Handy–Bessis bounds for the well x⁶ − x⁵ − 2x³

A particle on the whole line has H = ½p² + V, with V = x⁶ − x⁵ − 2x³ and ħ = m = 1. Bound the lowest level, E₀.

Bounds, including derived ones, are rounded outwards (lower ones down, upper ones up). Widths come from the printed numbers.

The lowest state has no node, so μₜ = ∫xᵗψ dx are the moments of a positive measure. For a test function h, (H − E)h = R with
  R = −0.5h″ + (x⁶ − x⁵ − 2x³ − E)h.
At E = E₀, ∫Rψ dx = 0. Taking h = xᵗ gives
  μₜ₊₆ − μₜ₊₅ − 2μₜ₊₃ − Eμₜ − 0.5t(t − 1)μₜ₋₂ = 0
With μ₀ = 1, in terms of E, μ₁, μ₂, μ₃, μ₄ and μ₅,
  μ₆ = E + 2μ₃ + μ₅
  μ₇ = E + Eμ₁ + 2μ₃ + 2μ₄ + μ₅
  μ₈ = 1 + E + Eμ₁ + Eμ₂ + 2μ₃ + 2μ₄ + 3μ₅
  μ₉ = 1 + 3E + 3μ₁ + Eμ₁ + Eμ₂ + 6μ₃ + Eμ₃ + 2μ₄ + 5μ₅

Their Hankel matrix must be positive. For instance,
  μ₄μ₆ − μ₅² = Eμ₄ + 2μ₃μ₄ + μ₄μ₅ − μ₅² ≥ 0
  μ₆μ₈ − μ₇² = E − E²μ₁ + E²μ₂ + 2μ₃ − 2Eμ₄ + μ₅ + 2Eμ₅ − E²μ₁² − 2Eμ₁μ₃ − 4Eμ₁μ₄ − Eμ₁μ₅ + 2Eμ₂μ₃ + Eμ₂μ₅ − 4μ₃μ₄ + 4μ₃μ₅ − 4μ₄² − 2μ₄μ₅ + 2μ₅² ≥ 0
Where that fails, some h has R > 0, which the integral above forbids at E₀. At E = −1.8,
  h = x⁶ − 2x⁵ − 3x⁴ + 3x³ + 7x² − 4x + 6.3
  h″ = 30x⁴ − 40x³ − 36x² + 18x + 14
  R = x¹² − 3x¹¹ − x¹⁰ + 4x⁹ + 8x⁸ − 5x⁷ + 6.1x⁶ − 23.9x⁵ − 12.4x⁴ + 12.8x³ + 30.6x² − 16.2x + 4.34
R is positive, with minimum 0.36 at x ≈ 1.33. As h > 0 too, the local energy E + R/h exceeds E, and E₀ > −1.8 (Barta).
At E = 0,
  h = x⁸ − 4x⁷ + 10x⁵ + 3x⁴ − 5x³ − 5x² − 22x − 7
  h″ = 56x⁶ − 168x⁵ + 200x³ + 36x² − 30x − 10
  R = x¹⁴ − 5x¹³ + 4x¹² + 8x¹¹ + x¹⁰ − 8x⁹ − 20x⁸ − 23x⁷ − 3x⁶ + 101x⁵ + 44x⁴ − 86x³ − 18x² + 15x + 5
R is positive, with minimum 1.0 at x ≈ 0.659. Here h changes sign at x ≈ −0.335 and 1.96. Kept only where h < 0, so that hR < 0, the test function is a trial state of energy below E, so E₀ < 0.
The table has the best bounds found as more moments are used, each with an exactly checked h. Diagonalization guides the search for E. The interval's width is relative to the first excitation energy, E₁ − E₀ ≈ 2.15.

moments up to | matrix size | E₀ | width | seconds
x⁶ | 4 | ≥ −3.4 | — | 0.02
x⁸ | 5 | ≥ −3.4 | — | 0.02
x¹⁰ | 6 | ≥ −2.5 | — | 0.02
x¹² | 7 | [−1.6, 0.6] | 1.0 | 0.03
x¹⁴ | 8 | [−1.5, −0.1] | 0.65 | 0.03
x¹⁶ | 9 | [−1.25, −0.60] | 0.30 | 0.04
x²⁰ | 11 | [−0.95, −0.79] | 0.074 | 0.06
x²⁴ | 13 | [−0.881, −0.850] | 0.014 | 0.09
x²⁸ | 15 | [−0.8753, −0.8698] | 0.0026 | 0.1
x³² | 17 | [−0.87187, −0.8709] | 4.5×10⁻⁴ | 0.2
x⁴⁰ | 21 | [−0.871461, −0.871434] | 1.3×10⁻⁵ | 0.3

Any positive factor may multiply both the measure and the test function, which changes the recursion. With moments up to x²⁰, and factors scaled to the diagonalized state's size:

factor | E₀ | width
exp(−0.1x²) | [−0.93, −0.78] | 0.070
exp(−0.2x²) | [−0.911, −0.78] | 0.061
exp(−0.5x²) | [−0.907, −0.80] | 0.050
exp(−0.02x⁴) | [−0.914, −0.81] | 0.048
exp(−0.06x⁴) | [−0.883, −0.836] | 0.022
exp(−0.15x⁴) | [−0.8758, −0.8693] | 0.0030

With the factor exp(−0.15x⁴),
  R = −0.5h″ + 0.6x³h′ + (0.82x⁶ − x⁵ − 2x³ + 0.9x² − E)h
  0.82μₜ₊₆ − μₜ₊₅ − 2μₜ₊₃ + 0.3(2t + 3)μₜ₊₂ − Eμₜ − 0.5t(t − 1)μₜ₋₂ = 0
At E = −1.4,
  h = x⁶ − 5x⁵ + 20x³ + 10x² + 3x + 18.5
  h′ = 6x⁵ − 25x⁴ + 60x² + 20x + 3
  h″ = 30x⁴ − 100x³ + 120x + 20
  R = 0.82x¹² − 5.1x¹¹ + 5x¹⁰ + 14.4x⁹ + 2.7x⁸ − 27.04x⁷ − 26.43x⁶ + 8.5x⁵ + 45.5x³ + 30.65x² − 55.8x + 15.9
R is positive, with minimum 0.80 at x ≈ 1.30. Also h > 0, so E₀ > −1.4.
At E = −0.7,
  h = x⁶ − 1.6x⁴ − 1.5x³ − 3x² − 6.7x − 3.7
  h′ = 6x⁵ − 6.4x³ − 4.5x² − 6x − 6.7
  h″ = 30x⁴ − 19.2x² − 9x − 6
  R = 0.82x¹² − x¹¹ − 1.312x¹⁰ − 1.63x⁹ + 3.54x⁸ + 0.706x⁷ + 2.086x⁶ + 5.65x⁵ − 9.02x⁴ − 3.7x³ + 4.17x² − 0.19x + 0.41
R is positive, with minimum 0.075 at x ≈ 0.834. Here h changes sign at x ≈ −0.767 and 2.02, so E₀ < −0.7.

moments up to | E₀ with this factor | width | seconds
x⁶ | ≥ −3.1 | — | 0.01
x⁸ | [−1.6, 2.3] | 1.8 | 0.02
x¹⁰ | [−1.6, −0.1] | 0.70 | 0.03
x¹² | [−1.26, −0.72] | 0.25 | 0.03
x¹⁴ | [−0.94, −0.72] | 0.10 | 0.04
x¹⁶ | [−0.889, −0.821] | 0.032 | 0.05
x²⁰ | [−0.8758, −0.8693] | 0.0030 | 0.07
x²⁴ | [−0.87166, −0.87114] | 2.4×10⁻⁴ | 0.1
x²⁸ | [−0.871461, −0.871419] | 2.0×10⁻⁵ | 0.1
x³² | [−0.8714432, −0.8714401] | 1.4×10⁻⁶ | 0.2
x⁴⁰ | [−0.87144118, −0.87144115] | 1.4×10⁻⁸ | 0.4

E₀ is concave in the coefficient of x⁵ in V, with slope ⟨x⁵⟩. The same method gives E₀ ≥ −0.9338712 at −1.02 and E₀ ≥ −0.8117958 at −0.98. The chords to E₀ ≤ −0.87144115 at −1 put ⟨x⁵⟩ in [2.98, 3.13], and diagonalization gives 3.05.

Let E* be the lowest level for V = x⁶ − x⁵ − x³. With test functions exp(−0.15x⁴) h,
  R = −0.5h″ + 0.6x³h′ + (0.82x⁶ − x⁵ − x³ + 0.9x² − E)h
  0.82μₜ₊₆ − μₜ₊₅ − μₜ₊₃ + 0.3(2t + 3)μₜ₊₂ − Eμₜ − 0.5t(t − 1)μₜ₋₂ = 0
  μ₆ = (50E − 45μ₂ + 50μ₃ + 50μ₅)/41
  μ₇ = (2500E + 2050Eμ₁ − 2250μ₂ − 575μ₃ + 2050μ₄ + 2500μ₅)/1681
  μ₈ = (84050 + 125000E + 102500Eμ₁ − 112500μ₂ + 84050Eμ₂ − 28750μ₃ − 74005μ₄ + 209050μ₅)/68921
At E = −0.2,
  h = x² + 6x + 14
  h′ = 2x + 6
  h″ = 2
  R = 0.82x⁸ + 3.92x⁷ + 5.48x⁶ − 15x⁵ − 3.9x⁴ − 5x³ + 12.8x² + 1.2x + 1.8
R is positive, with minimum 1.1 at x ≈ 1.13. Also h > 0, so E* > −0.2.
At E = 0.34,
  h = x⁶ + x⁵ − 3x⁴ + 3x³ + 8x² − 27x − 36
  h′ = 6x⁵ + 5x⁴ − 12x³ + 9x² + 16x − 27
  h″ = 30x⁴ + 20x³ − 36x² + 18x + 16
  R = 0.82x¹² − 0.18x¹¹ − 3.46x¹⁰ + 4.46x⁹ + 7.06x⁸ − 23.24x⁷ − 15.76x⁶ + 35.76x⁵ + 29.82x⁴ − 15.52x³ − 17.12x² + 0.18x + 4.24
R is positive, with minimum 0.23 at x ≈ 0.615. Here h changes sign at x ≈ −1.41 and 1.93, so E* < 0.34.
Moments up to x⁴⁰ put E* in [0.21764638, 0.21764639], and E* − E₀ in [1.08908753, 1.08908757].